Stability against breakup of charges (+3, −2, −1, −1) of masses (∞, 3, 1, 1)

Four point charges move in continuous three-dimensional space, with H = Σ pᵢ²/2mᵢ + Σᵢ<ⱼ qᵢqⱼ/rᵢⱼ and ħ = 1. Particles 1 to 4 have charges +3, −2, −1, −1 and masses ∞, 3, 1, 1. E is the bottom of the spectrum, with identical particles symmetric in space. Labels such as 12 name groups of particles. Is there a bound state, and by how much?

All bounds are rounded outwards (lower ones down, upper ones up). Percentages come from the printed numbers and, except the first trial function's, are rounded down.

By the HVZ theorem the continuum starts at the lowest breakup into two fragments. A trial energy proves binding only against lower bounds on those. A fragment with no attraction counts as 0, and a pair with attraction −g/r and ν = 1/mᵢ + 1/mⱼ has −g²/(2ν). Triples are bounded below by a verified local energy (Barta) or by their pairs. Upper bounds come from Gaussians or from their own breakups. Rounded outwards:
12: g = 6, ν = 1/3, energy −54
13, 14: g = 3, ν = 1, energy −4.5
123, 124: [−54.630, −54.515], at least 0.95% below its pair 12
134: [−7.293, −7.279], at least 61% below its pair 13

The breakups, up to symmetry, are:
fragments | their charges | energy
123 + 4 | 0, −1 | [−54.630, −54.515]
12 + 34 | +1, −2 | −54
134 + 2 | +1, −2 | [−7.293, −7.279]
13 + 24 | +2, −3 | −4.5
234 + 1 | −4, +3 | 0
The lowest is 123 + 4.

A first trial function is exp(−Σ aᵢⱼrᵢⱼ²), with a₁₂ = 92, a₁₃ = a₁₄ = 0.12 and the rest zero. Its kinetic energy is (3/2)Σaν ≈ (3/2)(92 × 1/3 + 2 × 0.12 × 1) ≈ 46.4. Each ⟨1/r⟩ is √(8/(πΩ)), where Ω is the pair's resistance in a network of conductances aᵢⱼ: Ω₁₂ = 0.01087, Ω₁₃ = Ω₁₄ = 8.333, Ω₂₃ = Ω₂₄ = 8.344, Ω₃₄ = 16.67. The potential energy is −6 × 15.31 − 6 × 0.5528 + 4 × 0.5524 + 0.3908 ≈ −92.6. The total, about −46.2, is 15% short of −54.630.

Sums of such Gaussians, symmetrized and with every aᵢⱼ locally optimized as a random search adds terms, under a growing cap on their widths, give in ball arithmetic the upper bounds U. Margins are relative, and rounded down.
Gaussians | U | margin below −54.630 | below −54.515 (no proof) | seconds
1 | −46.2 | −15.5% | −15.3% | 0.03
3 | −54.1 | −0.971% | −0.762% | 0.09
8 | −54.4 | −0.422% | −0.211% | 0.3
20 | −54.528 | −0.187% | 0.0238% | 0.8
60 | −54.543 | −0.160% | 0.0513% | 1.8
200 | −54.544 | −0.158% | 0.0531% | 8.7

The best U is 0.029 below the fragments' own upper bound, but two upper bounds prove nothing. Binding stays unproved until 123 + 4 can be shown to lie above −54.544. A separate splitting of H into triples gives E ≥ −54.75, so the binding energy is at most 0.235.

In the last trial state (⟨1/r⟩ is rounded so as to raise the energy, and ⟨r⟩ is uncertified):
pairs | qᵢqⱼ | ⟨1/r⟩ | ⟨r⟩ | ⟨r⟩ of the pair alone
12 | −6 | 17.993 | 0.0834 | 0.0833
13, 14 | −3 | 0.71119 | 2.64 | 0.500
23, 24 | +2 | 0.70544 | 2.65 | –
34 | +1 | 0.31997 | 4.31 | –